Order of two Bloch levels at Γ in a simple cubic lattice with space group Pn3̄m

A particle in the infinite continuum has H = −∇² + V, with

V = 0.5 C₁ − 2 C₂ − 0.5 C₃
C₁ = cos(x + y) − cos(x − y) + cyclic
C₂ = cos x cos y cos z
C₃ = cos 2x + cos 2y + cos 2z

Lengths are in units of a/2π and energies of (2πħ/a)²/2m, for a cube of side a. Reciprocal vectors G = (h, j, l) have integer entries, and |G|² = h² + j² + l².

At Bloch vector k = (0, 0, 0), sector A is even under (x, y, z) → (−z + π, y, −x + π) and (x + π, −y, z + π), and odd under (−x, y + π, z + π). Sector B is odd under (−y + π, −x + π, z), (x + π, y + π, −z) and (−x, y + π, z + π). Bound their lowest levels, E_A and E_B, and Δ = E_B − E_A. “+ cyclic” adds the two images, under x → y → z → x, of all the terms before it in its sum.

Bounds are rounded outwards (lower ones down, upper ones up). Percentages, and bounds on Δ for this V, come from the printed numbers.

Term by term V ≥ −(0.5×6 + 2×1 + 0.5×3) = −6.5, and subdividing the cell proves V ≥ v = −3.51.

Sector A has symmetrized waves of kinetic energy 1, 2, 3, …, of which eleven are needed.

function | kinetic energy t | mean square
f₁ = cos y | 1 | 1/2
f₂ = cos x cos z | 2 | 1/4
f₃ = sin x cos y sin z | 3 | 1/8
f₄ = cos 2x cos y + cos y cos 2z | 5 | 1/2
f₅ = sin x sin 2y + sin 2y sin z | 5 | 1/2
f₆ = sin 2x sin y cos z + cos x sin y sin 2z | 6 | 1/4
f₇ = cos x cos 2y cos z | 6 | 1/8
f₈ = sin 2x sin 2z | 8 | 1/4
f₉ = cos 2x cos y cos 2z | 9 | 1/8
f₁₀ = cos 3y | 9 | 1/2
f₁₁ = cos 3x cos z + cos x cos 3z | 10 | 1/2

C₁f₁ = −2 f₃ − f₅
C₂f₁ = (1/2) f₂ + (1/2) f₇
C₃f₁ = (1/2) f₁ + f₄ + (1/2) f₁₀
Vf₁ = −0.25 f₁ − f₂ − f₃ − 0.5 f₄ − 0.5 f₅ − f₇ − 0.25 f₁₀
C₁f₂ = −f₆ − (1/2) f₈
C₂f₂ = (1/4) f₁ + (1/4) f₄ + (1/4) f₉
C₃f₂ = f₂ + f₇ + (1/2) f₁₁
Vf₂ = −0.5 f₁ − 0.5 f₂ − 0.5 f₄ − 0.5 f₆ − 0.5 f₇ − 0.25 f₈ − 0.5 f₉ − 0.25 f₁₁

So f₁ has energy θ = 1 − 0.25 = 0.75, and squared couplings (after normalization) w₂ = 1²/2 = 0.5, w₃ = 1²/4 = 0.25, w₄ = 0.5² = 0.25, w₅ = 0.5² = 0.25, w₇ = 1²/4 = 0.25 and w₁₀ = 0.25² = 0.0625. Orthogonal to f₁ and f₂, H ≥ t + v ≥ 3 − 3.51 = −0.51. So E = −0.82 is a lower bound if the Schur complement of H − E on f₁ and f₂ is nonnegative. Each other function lowers that by at most the product of its couplings over t + v − E, which leaves 1/2 × [[a, b], [b, c]], with
a = 1.57 − 0.25/0.31 − 0.5/2.31 − 0.25/3.31 − 0.0625/6.31 ≥ 0.461
c = 1.16 − 0.25/2.31 − 0.1875/3.31 − 0.03125/5.31 − 0.0625/6.31 − 0.0625/7.31 ≥ 0.97
|b| = |−0.5 − 0.25/2.31 − 0.125/3.31| ≤ 0.646
As a > 0 and ac ≥ b², E_A ≥ −0.82. From above, f₁ + u f₂ has energy (0.75 − u + 0.75 u²)/(1 + 0.5 u²), and u = 0.85 gives E_A ≤ 0.33.

Sector B starts at t = 1, 5, 5, …, of which eleven are needed.

function | t | mean square
g₁ = sin x − sin y | 1 | 1
g₂ = cos 2x sin y − sin x cos 2y | 5 | 1/2
g₃ = cos 2x sin z − cos 2y sin z | 5 | 1/2
g₄ = sin x cos 2z − sin y cos 2z | 5 | 1/2
g₅ = sin 2x cos y cos z − cos x sin 2y cos z | 6 | 1/4
g₆ = sin 3x − sin 3y | 9 | 1
g₇ = cos 2x sin y cos 2z − sin x cos 2y cos 2z | 9 | 1/4
g₈ = sin 3x sin y sin z − sin x sin 3y sin z | 11 | 1/4
g₉ = sin 3x cos 2y − cos 2x sin 3y | 13 | 1/2
g₁₀ = cos 3x sin 2y cos z − sin 2x cos 3y cos z | 14 | 1/4
g₁₁ = cos 4x sin y − sin x cos 4y | 17 | 1/2

C₁g₁ = g₁ + g₂ + g₃
C₂g₁ = (1/2) g₅
C₃g₁ = −(1/2) g₁ − g₂ + g₄ + (1/2) g₆
Vg₁ = 0.75 g₁ + g₂ + 0.5 g₃ − 0.5 g₄ − g₅ − 0.25 g₆
C₁g₂ = (1/2) g₁ + (1/2) g₂ − g₃ − (1/2) g₆ − g₈ + (1/2) g₉
C₂g₂ = −(1/4) g₅ + (1/4) g₁₀
C₃g₂ = −(1/2) g₁ − (1/2) g₂ + g₇ − (1/2) g₉ + (1/2) g₁₁
Vg₂ = 0.5 g₁ + 0.5 g₂ − 0.5 g₃ + 0.5 g₅ − 0.25 g₆ − 0.5 g₇ − 0.5 g₈ + 0.5 g₉ − 0.5 g₁₀ − 0.25 g₁₁

Here θ = 1 + 0.75 = 1.75, and w₂ = 1²/2 = 0.5, w₃ = 0.5²/2 = 0.125, w₄ = 0.5²/2 = 0.125, w₅ = 1²/4 = 0.25 and w₆ = 0.25² = 0.0625. Keeping g₁ and g₂, with E = 0.87 below 5 − 3.51:
a = 0.88 − 0.25/0.62 − 0.25/1.62 − 0.0625/4.62 ≥ 0.308
c = 2.315 − 0.125/0.62 − 0.0625/1.62 − 0.125/4.62 − 0.0625/6.62 − 0.125/8.62 − 0.0625/9.62 − 0.03125/12.62 ≥ 2.014
|b| = |0.5 + 0.125/0.62 + 0.125/1.62 − 0.0625/4.62| ≤ 0.766
As a > 0 and ac ≥ b², E_B ≥ 0.87. From above, g₁ + u g₂ has energy (1.75 + u + 2.75 u²)/(1 + 0.5 u²), and u = −0.26 gives E_B ≤ 1.63.

So far 0.54 ≤ Δ ≤ 2.45, which already puts A lower. Now let P project on a sector's n functions of least kinetic energy, listed above or not. Ritz's upper bound ignores the rest. Schur's lower bound keeps the couplings to them, but lowers V to −3.51 among them. Aronszajn's lowers W = V + 3.51 ≥ 0 to WP(PWP)⁻¹PW, and also bounds the second level, which Temple's inequality needs.

sector | n | Ritz (upper) | Schur | Aronszajn | Temple | (upper − best lower)/splitting | time
A | 1 | 0.75 | −1.76 | −1.58 | no bound | 158% | 4 ms
A | 3 | 0.27 | −0.35 | −0.24 | −1.34 | 35% | 4 ms
A | 7 | 0.015 | −0.038 | −0.033 | −0.170 | 3.3% | 4 ms
A | 17 | −0.0172 | −0.0208 | −0.0206 | −0.0405 | 0.23% | 5 ms
A | 40 | −0.019983 | −0.019999 | −0.019999 | −0.020195 | 0.0011% | 8 ms
B | 1 | 1.75 | 0.67 | 0.79 | no bound | 65% | 4 ms
B | 4 | 1.55 | 1.25 | 1.28 | 1.23 | 18% | 4 ms
B | 11 | 1.4543 | 1.4496 | 1.4498 | 1.4412 | 0.31% | 5 ms
B | 25 | 1.450823 | 1.450790 | 1.450791 | 1.450614 | 0.0022% | 5 ms
B | 56 | 1.45079438 | 1.45079433 | 1.45079433 | 1.45079392 | 3.4×10⁻⁶% | 9 ms

Hence 1.47077733 ≤ Δ ≤ 1.47079338, and A is lower. Among all the levels at this k (uncertified), E_A is shared by bands 2 to 4 and E_B is shared by bands 10 and 11.

First-order perturbation theory gives Δ = 1. Second order gives 0.75 − 0.5/1 − 0.25/2 − 0.5/4 − 0.25/5 − 0.0625/8 ≈ −0.058 for A, which is provably too low, by about 2.6% of |Δ|. For B it gives 1.75 − 0.75/4 − 0.25/5 − 0.0625/8 ≈ 1.505, which is provably too high, by about 3.7% of |Δ|.

By Hellmann–Feynman, ⟨C⟩ is a level's slope in that term's amplitude. The means in the converged states are uncertified, and the last column is proved.

term | mean in f₁ | in state A | in g₁ | in state B | Δ without the term
C₁ | 0 | −0.37 | 1 | 0.51 | [1.03, 1.04]
C₂ | 0 | 0.44 | 0 | 0.09 | [1.00, 1.01]
C₃ | 1/2 | 1.05 | −1/2 | −0.04 | [0.948, 0.949]